Weighted clusters for the spin-1/2 ring-exchange model on the triangle-decorated triakis triangular lattice, J = (1, 1, 1, 1, 1), K = 0.5

Spins 1/2 sit on the infinite triakis triangular lattice with an extra site joined to both ends of every bond. Its 2D cell has twelve sites (A, B1, B2, C1 to C3, D1 to D6), and A(1,0) is A shifted by (1,0) cells. Each cell's 27 bonds form five symmetry classes:
class 1, J₁ = 1: A–A(1,0), A–A(0,1), A–A(1,−1) (original bonds, making a connected net)
class 2, J₂ = 1: A–C1, A–C1(1,0), A–C2, A–C2(0,−1), A–C3, A–C3(1,−1) (making a connected net)
class 3, J₃ = 1: A–B1, A–B1(−1,0), A–B1(0,−1), A–B2, A–B2(1,0), A–B2(0,1) (original bonds, making a connected net)
class 4, J₄ = 1: A–D1, A–D2, A–D3(−1,0), A–D4, A–D5(1,0), A–D6 (making six-arm stars)
class 5, J₅ = 1: B1–D2, B1–D3, B1–D4(0,1), B2–D1, B2–D5, B2–D6(0,−1) (making three-arm stars)
H = Σ J Sᵢ·Sⱼ + K Σ R counts each bond once, with K = 0.5 and ħ = 1. Each cell has a term R on the rings A–A(0,1)–A(1,0)–B2(1,0), A–A(0,1)–B2(1,1)–A(1,0), A–A(1,−1)–A(1,0)–B1, A–A(1,−1)–B1(1,−1)–A(1,0), A–A(1,0)–A(0,1)–B2(0,1) and A–A(1,0)–A(1,−1)–B1(0,−1). It is the cyclic permutation of the four spins plus its inverse. Bound the ground-state energy per site, e.

Bounds are rounded outwards (lower ones down, upper ones up). Unless stated otherwise, gaps and percentages come from the printed numbers.

Let c₁, c₂, c₃, c₄, c₅ be the means of ⟨S·S⟩ over each class and r that of ⟨R⟩ over the rings. Then e = 0.25 c₁ + 0.5 c₂ + 0.5 c₃ + 0.5 c₄ + 0.5 c₅ + 0.25 r. One bond has S·S = −3/4, 1/4 at total spin 0, 1, with levels −0.75, 0.25. R lies between −2 and 2. Term by term, e ≥ −(9/4) × 0.75 − (1/2) × 1 = −2.1875.

Any state bounds e from above. These repeat a unit along the given cell vectors, perhaps with commuting or disjoint gates on top, so that interval arithmetic can evaluate them on the infinite lattice.
optimized unit | repeated by | e ≤
24 unentangled spins | (1,0) (1,−2) | −0.3033
one 16-site and eight 1-site clusters | (1,0) (1,−2) | −0.3457
one 16-site and eight 1-site clusters joined by four 4-site gates | (1,0) (1,−2) | −0.3732

For Anderson's cluster bound, spread one cell's total couplings, 3 for c₁, 6 for c₂, 6 for c₃, 6 for c₄, 6 for c₅ and 3 for r, over the matching terms in a cluster, to make an operator W. Averaged over its symmetry copies, ⟨W⟩ = 12e in the ground state, so e ≥ λ/12 for its lowest eigenvalue λ. The weights can be tuned, and other terms added with weights that cancel over equivalent places, since neither changes that average. These are four of 34 clusters tried with tuned weights, each the best trade-off of bound and simplicity in its size range, except IV, picked as a weaker contrast:
I, a triangle with six of its 41 neighbours: A, B1, A(0,1), A(1,0), B2(0,1), A(−1,1), C2, D2, D4(0,1)
II, a triangle with eight of its 41 neighbours: A, B1, A(0,1), A(1,0), B2(1,0), B2(1,1), A(1,1), A(1,−1), C2, D2, D4(0,1)
III, D1 with its two neighbours and ten further sites: D1, B2, A, A(−1,0), A(0,−1), B1(−1,0), B1(0,−1), A(1,−1), A(−1,1), C1, C2(0,−1), D5, D6(0,−1)
IV, B1 with its six neighbours and six further sites: B1, A, A(1,0), A(0,1), D2, D3, D4(0,1), C2, C1(1,0), C3(1,0), B2(1,0), B2(0,1), B2(1,1)

The table has certified lower bounds on e, with the number of free weights in brackets. The gap is from a row's best bound to the best trial state's energy, relative to 0.4357, that state's depth below the infinite-temperature energy 0.0625.
cluster | sites | bonds by class | equal weights | tuned weights | added pair terms | added four-site terms | gap | seconds
I | 9 | 5+2+6+2+2 | −0.8620 | −0.7807 (6) | −0.7660 (10) | −0.7394 (44) | 84% | 0.4
II | 11 | 7+2+9+2+2 | −0.8567 | −0.7232 (8) | −0.7223 (10) | −0.7087 (60) | 77% | 2
III | 13 | 7+4+9+3+3 | −0.7405 | −0.6555 (11) | −0.6536 (20) | not run | 64% | 2
IV | 13 | 3+6+9+3+3 | −0.8641 | −0.7830 (1) | −0.7830 (2) | −0.7810 (5) | 94% | 2
On III, tuned weights close 23% of the gap from −0.7405 and added pair terms 0.52%. The 11 sites of II beat the 13 of IV by 0.0723.

Number the sites of III from 1 to 13. Each row's terms share its weight evenly.
for | terms | equal weight | mean in a ground state of that W | tuned weight
c₁ | 3–4, 3–5 | 6/7 | 0.116 | 2.88
c₁ | 3–8, 3–9 | 6/7 | −0.266 | 0.55
c₁ | 4–5 | 3/7 | −0.021 | 0.03
c₁ | 4–9, 5–8 | 6/7 | −0.315 | −0.46
c₂ | 3–10, 3–11 | 3 | −0.243 | 3.39
c₂ | 4–10, 5–11 | 3 | −0.286 | 2.61
c₃ | 2–3 | 2/3 | 0.104 | 1.94
c₃ | 2–4, 2–5 | 4/3 | 0.093 | 3.19
c₃ | 3–6, 3–7 | 4/3 | −0.287 | 0.8
c₃ | 4–6, 5–7 | 4/3 | −0.361 | 0.12
c₃ | 6–9, 7–8 | 4/3 | 0.214 | −0.05
c₄ | 1–3 | 2 | −0.285 | 2.71
c₄ | 4–12, 5–13 | 4 | −0.323 | 3.29
c₅ | 1–2 | 2 | −0.411 | 2.09
c₅ | 2–12, 2–13 | 4 | −0.367 | 3.91
r | 4–9–3–2, 5–8–3–2 | 1.5 | −0.627 | 1.76
r | 4–5–3–6, 4–5–7–3 | 1.5 | −0.941 | 1.24
Equal weights let c₃ be −0.361 on 4–6 but 0.214 on the equivalent 6–9. Tuning gives these two terms the weights 0.060 and −0.025, and both means become −0.081 in a mixture of the tuned W's lowest states. For total Sᶻ = 1/2, 3/2, 5/2, 7/2, 9/2, W's lowest levels are −7.8661, −7.8661, −7.8661, −7.7976, −6.1519, and no other sector goes below the least of them. With these rounded weights, interval Cholesky factorization proves W ≥ −7.8661, so e ≥ −0.6556. The table's −0.6555 comes from a separate certificate, with the weights tuned to seven decimals.

That optimum still tells apart operators that the lattice makes equivalent. Added terms equalize the sets (a), (b) and (c) in turn, each the best of up to four tried, using four of the nine further free weights.
set | added terms | mean just before its turn | weight
(a) | S·S on 1–10, 1–11 | 0.100 | 0.47
(a) | S·S on 10–12, 11–13 | 0.026 | −0.47
(b) | S·S on 2–10, 2–11 | 0.0003 | −0.07
(b) | S·S on 6–10, 7–11 | 0.057 | 0.07
(c) | S·S on 1–4, 1–5 | 0.063 | 0.54
(c) | S·S on 3–12, 3–13 | 0.038 | −0.47
(c) | S·S on 4–13, 5–12 | 0.038 | −0.07
The 17 earlier weights are now 2.95, 0.72, −0.08, −0.59, 3.73, 2.27, 1.84, 3.28, 0.93, 0.01, −0.06, 2.94, 3.06, 2, 4, 1.79, 1.21. With this rounding, W ≥ −7.8475, so e ≥ −0.6540, a gain of 0.0016. With unrounded weights, the three steps bring 51.8%, 13.6% and 34.6% of the gain. The table's −0.6536 comes from a separate certificate, with all 20 free weights tuned to seven decimals.

The best lower bound is the table's entry for III with added pair terms, whose certificate isn't printed. So −0.6536 ≤ e ≤ −0.3732, which is 0.0699 to 0.3503 below the unentangled state's −0.3033.
uncertified mean | optimum of cluster III | best trial state | difference × coefficient in e
c₁ | −0.1165 | −0.0690 | 0.0119
c₂ | −0.1707 | −0.1327 | 0.0190
c₃ | −0.0804 | −0.0886 | −0.0041
c₄ | −0.2414 | −0.1159 | 0.0628
c₅ | −0.2657 | −0.2944 | −0.0144
r | −0.9809 | −0.1610 | 0.2050
The last column adds up to 0.2802, which differs from cluster III's gap of 0.2804 owing to rounding.

Retuning cluster III, without added terms, at other values of K gives these bounds, beside some of its uncertified means:
K | e ≥ | r
−0.1 | −0.5531 | 1.09
0.1 | −0.5160 | −0.32
0.3 | −0.5696 | −0.72
0.7 | −0.7619 | −1.14
0.9 | −0.8815 | −1.24
1.3 | −1.1389 | −1.32
Used as a trial state at another K, the original ground state has energy e + (0.5 r)(K − 0.5), which can't be below that row's bound. Since e ≤ −0.3732, K = 1.3 gives r ≥ (−1.1389 + 0.3732)/0.4 ≥ −1.915 and K = −0.1 gives r ≤ (−0.5531 + 0.3732)/(−0.3) ≤ 0.600.